A rank-one comparison for the transverse-field Ising model on the complete graph of five sites

Each site has a spin ½ with Pauli matrices X, Y, Z, and a string is a product of these. Enclose the lowest eigenvalue E₀ of
  (a) H = −2Z₁Z₂ − 2Z₁Z₃ − 2Z₁Z₄ − 2Z₁Z₅ − 2Z₂Z₃ − 2Z₂Z₄ − 2Z₂Z₅ − 2Z₃Z₄ − 2Z₃Z₅ − 2Z₄Z₅ − 3X₁ − 3X₂ − 3X₃ − 3X₄ − 3X₅
  (b) H = −2Z₁Z₂ − 2Z₁Z₃ − 2Z₁Z₄ − 2Z₁Z₅ − Z₂Z₃ − 2Z₂Z₄ − 2Z₂Z₅ − 2Z₃Z₄ − 2Z₃Z₅ − 2Z₄Z₅ − 3X₁ − 3X₂ − 3X₃ − 3X₄ − 4X₅
  (c) H = Z₁Z₂ + Z₁Z₃ + Z₁Z₄ + 2Z₁Z₅ + Z₂Z₃ + Z₂Z₄ + Z₂Z₅ + Z₃Z₄ + Z₃Z₅ + Z₄Z₅ − 3X₁ − 3X₂ − 3X₃ − 3X₄ − 3X₅

Bounds, including intermediate ones, are rounded outwards (lower ones down, upper ones up). Percentages come from the rounded numbers as printed.

(a) Write H = T + V, with T the field. Flipping all spins changes neither. In the Z basis and in binary order from all up, with the first spin kept up, V = −20, −4, −4, 4, −4, 4, 4, 4, −4, 4, 4, 4, 4, 4, 4, −4. Adding the two minima gives E₀ ≥ −15 − 20 = −35.

By Perron–Frobenius the ground state is even under that flip, and an even excitation of T's ground state φ reverses at least two X's. In the even sector, T's lowest level is −15 and its next is Δ = 2(3 + 3) = 12 higher, so there T ≥ −3 − 12|φ⟩⟨φ|. With D = V + 21.53, this gives H + 24.53 ≥ D − Δ|φ⟩⟨φ|. As D is positive, the right side is nonnegative just when ⟨φ|D⁻¹|φ⟩ ≤ 1/Δ, and φ weights all configurations equally. Counting equal values of V together, 16⟨φ|D⁻¹|φ⟩ is
  1/1.53 + 5/17.53 + 10/25.53 ≤ 1.3306 ≤ 16/12,
which proves E₀ ≥ −24.53.

For an upper bound, take these blocks side by side (unnormalized, with Z = 1 on ↑):
  5|↑⟩ + |↓⟩ on site 1, with ⟨X₁⟩ = 5/13, ⟨Z₁⟩ = 12/13
  5|↑⟩ + |↓⟩ on site 2, with ⟨X₂⟩ = 5/13, ⟨Z₂⟩ = 12/13
  5|↑⟩ + |↓⟩ on site 3, with ⟨X₃⟩ = 5/13, ⟨Z₃⟩ = 12/13
  5|↑⟩ + |↓⟩ on site 4, with ⟨X₄⟩ = 5/13, ⟨Z₄⟩ = 12/13
  5|↑⟩ + |↓⟩ on site 5, with ⟨X₅⟩ = 5/13, ⟨Z₅⟩ = 12/13
A term's mean is the product of its parts' means in the blocks. This gives ⟨H⟩ = −2·(12/13)·(12/13) − 2·(12/13)·(12/13) − 2·(12/13)·(12/13) − 2·(12/13)·(12/13) − 2·(12/13)·(12/13) − 2·(12/13)·(12/13) − 2·(12/13)·(12/13) − 2·(12/13)·(12/13) − 2·(12/13)·(12/13) − 2·(12/13)·(12/13) − 3·(5/13) − 3·(5/13) − 3·(5/13) − 3·(5/13) − 3·(5/13) = −3855/169 ≤ −22.8106.

Hence −24.53 ≤ E₀ ≤ −22.8106, a gap of 22% of the trial energy's depth below the lowest level of the field alone (at −15). Numerically (uncertified) E₀ ≈ −23.0000, so the lower bound has 89% of the slack.

(b) Now V = −19, −3, −3, 5, −5, 3, 3, 3, −5, 3, 3, 3, 5, 5, 5, −3. Adding the two minima gives E₀ ≥ −16 − 19 = −35.

In the even sector, T's lowest level is −16 and its next is Δ = 2(3 + 3) = 12 higher, so there T ≥ −4 − 12|φ⟩⟨φ|. With D = V + 20.61, this gives H + 24.61 ≥ D − Δ|φ⟩⟨φ|. Then 16⟨φ|D⁻¹|φ⟩ is
  1/1.61 + 2/15.61 + 3/17.61 + 6/23.61 + 4/25.61 ≤ 1.3300 ≤ 16/12,
which proves E₀ ≥ −24.61.

For an upper bound, take these blocks side by side:
  5|↑⟩ + |↓⟩ on site 1, with ⟨X₁⟩ = 5/13, ⟨Z₁⟩ = 12/13
  4|↑⟩ + |↓⟩ on site 2, with ⟨X₂⟩ = 8/17, ⟨Z₂⟩ = 15/17
  4|↑⟩ + |↓⟩ on site 3, with ⟨X₃⟩ = 8/17, ⟨Z₃⟩ = 15/17
  5|↑⟩ + |↓⟩ on site 4, with ⟨X₄⟩ = 5/13, ⟨Z₄⟩ = 12/13
  4|↑⟩ + |↓⟩ on site 5, with ⟨X₅⟩ = 8/17, ⟨Z₅⟩ = 15/17
This gives ⟨H⟩ = −2·(12/13)·(15/17) − 2·(12/13)·(15/17) − 2·(12/13)·(12/13) − 2·(12/13)·(15/17) − (15/17)·(15/17) − 2·(15/17)·(12/13) − 2·(15/17)·(15/17) − 2·(15/17)·(12/13) − 2·(15/17)·(15/17) − 2·(12/13)·(15/17) − 3·(5/13) − 3·(8/17) − 3·(8/17) − 3·(5/13) − 4·(8/17) ≤ −22.3842.

Hence −24.61 ≤ E₀ ≤ −22.3842, a gap of 35% of the trial energy's depth below the lowest level of the field alone (at −16). Numerically E₀ ≈ −22.6860, so the lower bound has 86% of the slack.

(c) Now V = 11, 1, 3, −3, 3, −3, −1, −3, 3, −3, −1, −3, −1, −3, −1, 1. Adding the two minima gives E₀ ≥ −15 − 3 = −18.

In the even sector, T's lowest level is −15 and its next is Δ = 2(3 + 3) = 12 higher, so there T ≥ −3 − 12|φ⟩⟨φ|. With D = V + 12.76, this gives H + 15.76 ≥ D − Δ|φ⟩⟨φ|. Then 16⟨φ|D⁻¹|φ⟩ is
  6/9.76 + 4/11.76 + 2/13.76 + 3/15.76 + 1/23.76 ≤ 1.3327 ≤ 16/12,
which proves E₀ ≥ −15.76.

For an upper bound, take these blocks side by side:
  3|↑↑↑⟩ + 5|↑↑↓⟩ + 4|↑↓↑⟩ + 5|↑↓↓⟩ + 5|↓↑↑⟩ + 4|↓↑↓⟩ + 5|↓↓↑⟩ + 3|↓↓↓⟩ on sites 1, 2 and 5, with ⟨X₁⟩ = ⟨X₅⟩ = 14/15, ⟨Z₁⟩ = ⟨Z₂⟩ = ⟨Z₅⟩ = 0, ⟨X₂⟩ = 74/75, ⟨Z₁Z₂⟩ = ⟨Z₂Z₅⟩ = −7/75, ⟨Z₁Z₅⟩ = −1/3
  4|↑↑⟩ + 5|↑↓⟩ + 5|↓↑⟩ + 4|↓↓⟩ on sites 3 and 4, with ⟨X₃⟩ = ⟨X₄⟩ = 40/41, ⟨Z₃⟩ = ⟨Z₄⟩ = 0, ⟨Z₃Z₄⟩ = −9/41
This gives ⟨H⟩ = −7/75 + 2·(−1/3) − 7/75 − 9/41 − 3·(14/15) − 3·(74/75) − 3·(40/41) − 3·(40/41) − 3·(14/15) ≤ −15.4865.

Hence −15.76 ≤ E₀ ≤ −15.4865, a gap of 56% of the trial energy's depth below the lowest level of the field alone (at −15). Numerically E₀ ≈ −15.7350, so the upper bound has 91% of the slack.